Stretching zero-point energy of 2-methyltetrazole

Consider the 4 bonds to hydrogen of 2-methyltetrazole (SMILES Cn1ncnn1), leaving out all other motion: 1 and 2 are C–H (1.099 Å, a = 1.93 Å⁻¹); 3 is C–H (1.096 Å, a = 1.9 Å⁻¹); 4 is C–H (1.088 Å, a = 1.88 Å⁻¹). With Δrᵢ a bond's extension and aᵢ its Morse parameter, let xᵢ = aᵢΔrᵢ ∈ ℝ, pᵢ = −i∂/∂xᵢ and yᵢ = 1 − exp(−xᵢ). Wilson's kinetic matrix and B3LYP/def2-SVP force constants, rounded and without couplings under 0.4%, give symmetric matrices g and f. In cm⁻¹, H = p·gp + y·fy, with

p·gp = 67.5(p₁² + p₂²) + 65.5p₃² + 64.1p₄² − 3.5p₁p₂ − 3.6(p₁p₃ + p₂p₃),
y·fy = 36400(y₁² + y₂²) + 38600y₃² + 41900y₄² + 380y₁y₂.

Bound its lowest eigenvalue E. All claims are about this model, not about experiment.

Bounds, including any figure marked "at least", are rounded outwards (lower ones down, upper ones up); within lower bounds, ε and d·η/2 are rounded up, and the bonds' energies down, while the full N is shrunk slightly. The percentages below come from the printed numbers.

Uncoupled, each bond would be a Morse oscillator with energy √(gᵢᵢfᵢᵢ) − gᵢᵢ/4, in all 2·1550.6071 + 1573.6879 + 1622.8130 = 6297.7151. Since |2gᵢⱼpᵢpⱼ| ≤ ε(gᵢᵢpᵢ² + gⱼⱼpⱼ²) for ε = |gᵢⱼ|/√(gᵢᵢgⱼⱼ), and likewise for f, paying for the cross terms leaves the shares (0.946, 0.946, 0.944, 1) of the gᵢᵢ and (0.994, 0.994, 1, 1) of the fᵢᵢ. So E ≥ 2·1504.02 + 1529.44 + 1622.81 = 6160.29, and with one quantum in bond 1 the next level is at least 9072.57.

Completing a square with any vector field F(x) gives p·gp ≥ div F − F·g⁻¹F. Take F = N(y − η) for a matrix N with diagonal d, so that div F = Σdᵢ(1 − yᵢ), and put η = f⁻¹d/2. What remains is a quadratic form, and

E ≥ tr N − d·η/2 whenever f − Nᵀg⁻¹N ⪰ 0.

For N = diag(1529.2, 1529.2, 1546.7, 1638.8) that matrix has the pivots 1710, 1390, 1.75, 1.94, and E ≥ 6243.9 − 63.48. The choice N = √(gf) makes the matrix vanish. Its trace is half the sum of the harmonic frequencies 3068.2, 3167.0, 3212.9, 3277.7, which before their rounding is at least 6362.8938. It has d = (1567.14, 1567.14, 1589.77, 1638.84) and η = (0.0214, 0.0214, 0.0206, 0.0196), whose unrounded values give d·η/2 ≤ 65.9542. A rounded version that passes the test exactly is N = [1567.13, −16.38, −22.12, 0; −16.38, 1567.13, −22.12, 0; −20.97, −20.97, 1589.76, 0; 0, 0, 0, 1638.83], which gives 6296.896.

From above, take the product of exp(−bᵢ(1 − mᵢ)xᵢ + bᵢyᵢ), with b = (23.22, 23.22, 24.28, 25.57) and means ⟨y⟩ = m = (0.0214, 0.0214, 0.0206, 0.0196). Its energy is 3116.054 (kinetic) + 3115.846 (variances) + 65.990 (m·fm). Ritz's method multiplies it by polynomials in y. Each distance below is to the best opposite bound, 6296.946572 or 6296.946574, relative to the anharmonic correction 65.9542.

method | bound | distance | time
N diagonal | ≥ 6180.42 | 177% | 20 ms
N on bonds that meet (10 entries) | ≥ 6296.9396 | 0.011% | 20 ms
N full (16 entries) | ≥ 6296.9396 | 0.011% | 2 ms
degree 0 (1 function) | ≤ 6297.90 | 1.4% | 20 ms
degree 2 (15 functions) | ≤ 6296.961 | 0.022% | 20 ms
degree 4 (70 functions) | ≤ 6296.946596 | 3.6×10⁻⁵% | 30 ms
degree 6 (210 functions) | ≤ 6296.946574 | 3.0×10⁻⁶% | 40 ms

Temple's inequality, with the variance 0.001301 at degree 6 and the next level's bound 9072.57, gives E ≥ 6296.946572. That beats the full N. So 6296.946572 ≤ E ≤ 6296.946574 for 2-methyltetrazole, and the uncoupled value is too high by at least 0.76.

Forcing some entries of N to zero, and maximizing its trace again, shows what the 4 kinds of pair with the largest |NᵢⱼNⱼᵢ| are worth; the loss is the fall in the lower bound. Couplings are relative to the geometric mean of the diagonal, and the correlation of the y's is the Ritz state's.

pairs | bonds | in g | in f | correlation | loss
(1,3) (2,3) | C–H, C–H | −0.027 | 0 | −0.014 | 60
(1,2) | C–H, C–H | −0.026 | 0.005 | −0.016 | 32
(1,4) (2,4) | C–H, C–H | 0 | 0 | 0.000 | <0.3
(3,4) | C–H, C–H | 0 | 0 | 0.000 | <0.3

For other masses, recalculate the full N, and the Ritz value at degree 6 with b and m adapted to the new g. A deuteron on bond 1 makes g₁₁ = 36.37 and 5887.4538 ≤ E ≤ 5887.4621. A deuteron on bond 3 makes g₃₃ = 35.33 and 5881.8763 ≤ E ≤ 5881.8847. A deuteron on bond 4 makes g₄₄ = 34.56 and 5868.8419 ≤ E ≤ 5868.8489. In this model deuterium therefore prefers bond 4 (C–H), by at least 13 cm⁻¹.

Gaps and ratios use the printed bounds unless stated. Intermediate decimals and uncertified values are each rounded from full precision. The final lower bound is from Temple's inequality. The rounded N that is printed proves less.